Glauber dynamics of the hard-core gas on the dice lattice

Every site of the dice lattice (each hub site has 6 neighbours; each rim site has 3 neighbours) has a particle (●) or none (○). A configuration's weight has a factor 0 per bond with both ends occupied, 1/4 per particle on hub sites and 1/3 per particle on rim sites. At rate 1 each site is redrawn given the rest. Bound the generator's least nonzero decay rate Δ, for all large periodic systems whose sides are multiples of 6 cells.

All bounds and ranges are rounded outwards (lower limits down, upper ones up). The percentage width comes from the printed bounds.

Dobrushin's bound. A one-site difference between two coupled copies heals at rate 1. It spreads to a neighbour no faster than its influence, the total variation by which it changes that neighbour's law. So Δ ≥ 1 − Σ influence. Throughout, outside neighbours are treated as independent, even if shared or adjacent, which only adds cases. A site's law, as one neighbour (the partner) changes, with one row for each value of its odds:
other neighbours | odds ●:○ without the partner | P(●) if the partner is ●, ○ | influence
hub site:
●●●●● | 0:1 | 0, 0 | 0
○○○○○ | 1:4 | 0, 1/5 | 1/5
rim site:
●● | 0:1 | 0, 0 | 0
○○ | 1:3 | 0, 1/4 | 1/4
Here weighting hub and rim sites 19:12 multiplies each term by the neighbour's weight over the site's, and 1 − max((72/19)·1/4, (19/4)·1/5) gives Δ ≥ 1/20.

Pairs. Minus the generator is a sum H of projectors hₓ = 1 − (conditional average over site x), which commute unless adjacent, so H² ≥ H + Σ{h,h′} over bonds. Also {h,h′} ≥ −c(th + h′/t) for any t > 0, with c the two sites' maximal correlation given the rest. The largest distinct values:
their odds without each other | joint weights | c²
1:4, 1:3 | [[0,3], [4,12]] | 12²/(3·16·4·15) = 1/20
So c ≤ 0.2237. Then weighting hub and rim sites 17:12 multiplies each term by the neighbour's weight over the site's, and 1 − max((72/17)·0.2237, (17/4)·0.2237) gives Δ ≥ 0.0492.

Clusters. A semidefinite program shares the products in H² among the bonds and the connected sets of k sites, so that each set's Σb{h,h′} + Σah is ≥ 0 for every boundary. Then Δ ≥ 1 − Σa, summed over the sets that contain a site.
k | shapes | boundary cases | Δ ≥ (each a constant) | Δ ≥ (each a depends on the neighbours) | unknowns in the latter | seconds
2 | 1 | 3 | 0.0513 | 0.0513 | 2 | 0.01
3 | 2 | 13 | 0.164 | 0.164 | 10 | 0.03
4 | 4 | 37 | 0.249 | 0.249 | 25 | 0.1
5 | 7 | 120 | 0.311 | 0.311 | 68 | 0.5
Without the positive products of non-neighbours, k = 5 gives 0.112.

Upper bound. Δ ≤ ⟨H²⟩/⟨H⟩ for any test function. Take Σεₓuₓ, with u = 1, 0 on ●, ○ and ε alternating in sign, of size 2:1 on hub and rim sites. With dₓ = hₓuₓ, the ratio is 1 + 2Σ_bonds Re(ε*ε′)⟨dd′⟩/Σ_sites |ε|²⟨d²⟩. Each average lies between its extremes over all boundary conditions of a surrounding patch:
patch | ⟨d²⟩ hub | ⟨d²⟩ rim | ⟨dd′⟩ | Δ ≤
9 sites (0.03 s) | 0.034 to 0.137 | 0.109 to 0.188 | 0.0064 to 0.0316 | 0.834
14 sites (0.06 s) | 0.034 to 0.0556 | 0.109 to 0.172 | 0.0064 to 0.0119 | 0.729
20 sites (0.5 s) | 0.034 to 0.0556 | 0.134 to 0.164 | 0.0064 to 0.0105 | 0.721
Per cell, the last is 1 + (−24·0.0064)/(4·0.0556 + 2·0.164). So 0.311 ≤ Δ ≤ 0.721, a width of 57% of the upper bound.